Positive operators on two qubits: is AB + BA ≥ 0?

X, Y, Z are Pauli matrices, and a string is a product of them. Show that A and B are nonnegative, and decide whether AB + BA ≥ 0, as it would be for numbers.
  (a) A = 5 − 4X₁X₂ − X₁Z₂; B = 4 + 2X₁X₂ − Z₂ + 2X₁Z₂
  (b) A = 3 − 2X₁X₂ + X₁Z₂; B = 6 + X₁X₂ + Z₂ + 3X₁Z₂
  (c) A = 3 + 2X₁X₂ − 2X₁Z₂; B = 6 − 2X₁X₂ − 4Z₂ + X₁Z₂
  (d) A = 5 + 3X₁X₂ − 3X₁Z₂; B = 8 − 4X₁X₂ + 4Z₂ + X₁Z₂

Bounds are rounded outwards (lower ones down, upper ones up).

(a) A sum Σ aP of mutually anticommuting strings squares to Σ a², so it is at least −√(Σ a²). Splitting the terms into such groups,
  −4X₁X₂ − X₁Z₂ ≥ −√(16 + 1) = −√17
and A ≥ 5 − √17 ≥ 0.87. Likewise
  2X₁X₂ + 2X₁Z₂ ≥ −√(4 + 4) = −2√2
  −Z₂ ≥ −1
and B ≥ 3 − 2√2 ≥ 0.17. If A and B commuted, that would settle it. But AB − BA = −8iX₁Y₂ + 12iY₂.

Anticommuting pairs drop out of the symmetric product: AB + BA = 20 − 12X₁X₂ + 2X₁ + 12X₁Z₂ − 10Z₂. The question is whether M = AB + BA = 20 + 2H is nonnegative, where H = −6X₁X₂ + X₁ + 6X₁Z₂ − 5Z₂.

Take the state (unnormalized, with Z = 1 on ↑):
  4|↑↑⟩ − |↑↓⟩ − 4|↓↑⟩ + |↓↓⟩ on sites 1 and 2, with ⟨X₁⟩ = −1, ⟨Z₂⟩ = 15/17, ⟨X₁X₂⟩ = 8/17, ⟨X₁Z₂⟩ = −15/17
This gives ⟨H⟩ = −6·(8/17) − 1 + 6·(−15/17) − 5·(15/17) = −230/17 ≤ −13.5294. Then ⟨M⟩ = 20 + 2·(−230/17) = −120/17 ≤ −7.0588, so the inequality is false. M's least eigenvalue (uncertified) is about −7.060.

(b) Grouping the terms,
  −2X₁X₂ + X₁Z₂ ≥ −√(4 + 1) = −√5
and A ≥ 3 − √5 ≥ 0.76. Likewise
  X₁X₂ + 3X₁Z₂ ≥ −√(1 + 9) = −√10
  Z₂ ≥ −1
and B ≥ 5 − √10 ≥ 1.83. But AB − BA = 4iX₁Y₂ + 14iY₂.

Now AB + BA = 38 − 18X₁X₂ + 2X₁ + 30X₁Z₂ + 6Z₂. The question is whether M = AB + BA = 38 + 2H is nonnegative, where H = −9X₁X₂ + X₁ + 15X₁Z₂ + 3Z₂.

Take the state:
  |↑↑⟩ + 4|↑↓⟩ + |↓↑⟩ + 4|↓↓⟩ on sites 1 and 2, with ⟨X₁⟩ = 1, ⟨Z₂⟩ = ⟨X₁Z₂⟩ = −15/17, ⟨X₁X₂⟩ = 8/17
This gives ⟨H⟩ = −9·(8/17) + 1 + 15·(−15/17) + 3·(−15/17) = −325/17 ≤ −19.1176. Then ⟨M⟩ = 38 + 2·(−325/17) = −4/17 ≤ −0.2352, so the inequality is false. M's least eigenvalue is about −0.249.

(c) Grouping the terms,
  2X₁X₂ − 2X₁Z₂ ≥ −√(4 + 4) = −2√2
and A ≥ 3 − 2√2 ≥ 0.17. Likewise
  −2X₁X₂ − 4Z₂ ≥ −√(4 + 16) = −2√5
  X₁Z₂ ≥ −1
and B ≥ 5 − 2√5 ≥ 0.52. But AB − BA = 16iX₁Y₂ + 4iY₂.

Now AB + BA = 24 + 12X₁X₂ + 16X₁ − 18X₁Z₂ − 24Z₂. The question is whether M = AB + BA = 24 + 2H is nonnegative, where H = 6X₁X₂ + 8X₁ − 9X₁Z₂ − 12Z₂.

Take these blocks side by side:
  |↑⟩ − |↓⟩ on site 1, with ⟨X₁⟩ = −1
  3|↑⟩ + 2|↓⟩ on site 2, with ⟨X₂⟩ = 12/13, ⟨Z₂⟩ = 5/13
A term's mean is the product of its parts' means in the blocks. This gives ⟨H⟩ = 6·(−1)·(12/13) + 8·(−1) − 9·(−1)·(5/13) − 12·(5/13) = −191/13 ≤ −14.6923. Then ⟨M⟩ = 24 + 2·(−191/13) = −70/13 ≤ −5.3846, so the inequality is false. M's least eigenvalue is about −5.416.

(d) Grouping the terms,
  3X₁X₂ − 3X₁Z₂ ≥ −√(9 + 9) = −3√2
and A ≥ 5 − 3√2 ≥ 0.75. Likewise
  −4X₁X₂ + 4Z₂ ≥ −√(16 + 16) = −4√2
  X₁Z₂ ≥ −1
and B ≥ 7 − 4√2 ≥ 1.34. But AB − BA = −24iX₁Y₂ + 18iY₂.

Now AB + BA = 50 + 8X₁X₂ − 24X₁ − 38X₁Z₂ + 40Z₂. The question is whether M = AB + BA = 50 + 2H is nonnegative, where H = 4X₁X₂ − 12X₁ − 19X₁Z₂ + 20Z₂.

Take the state:
  |↑↓⟩ − |↓↓⟩ on sites 1 and 2, with ⟨X₁⟩ = ⟨Z₂⟩ = −1, ⟨X₁X₂⟩ = 0, ⟨X₁Z₂⟩ = 1
This gives ⟨H⟩ = −12·(−1) − 19 + 20·(−1) = −27. Then ⟨M⟩ = 50 + 2·(−27) = −4, so the inequality is false. M's least eigenvalue is about −4.409.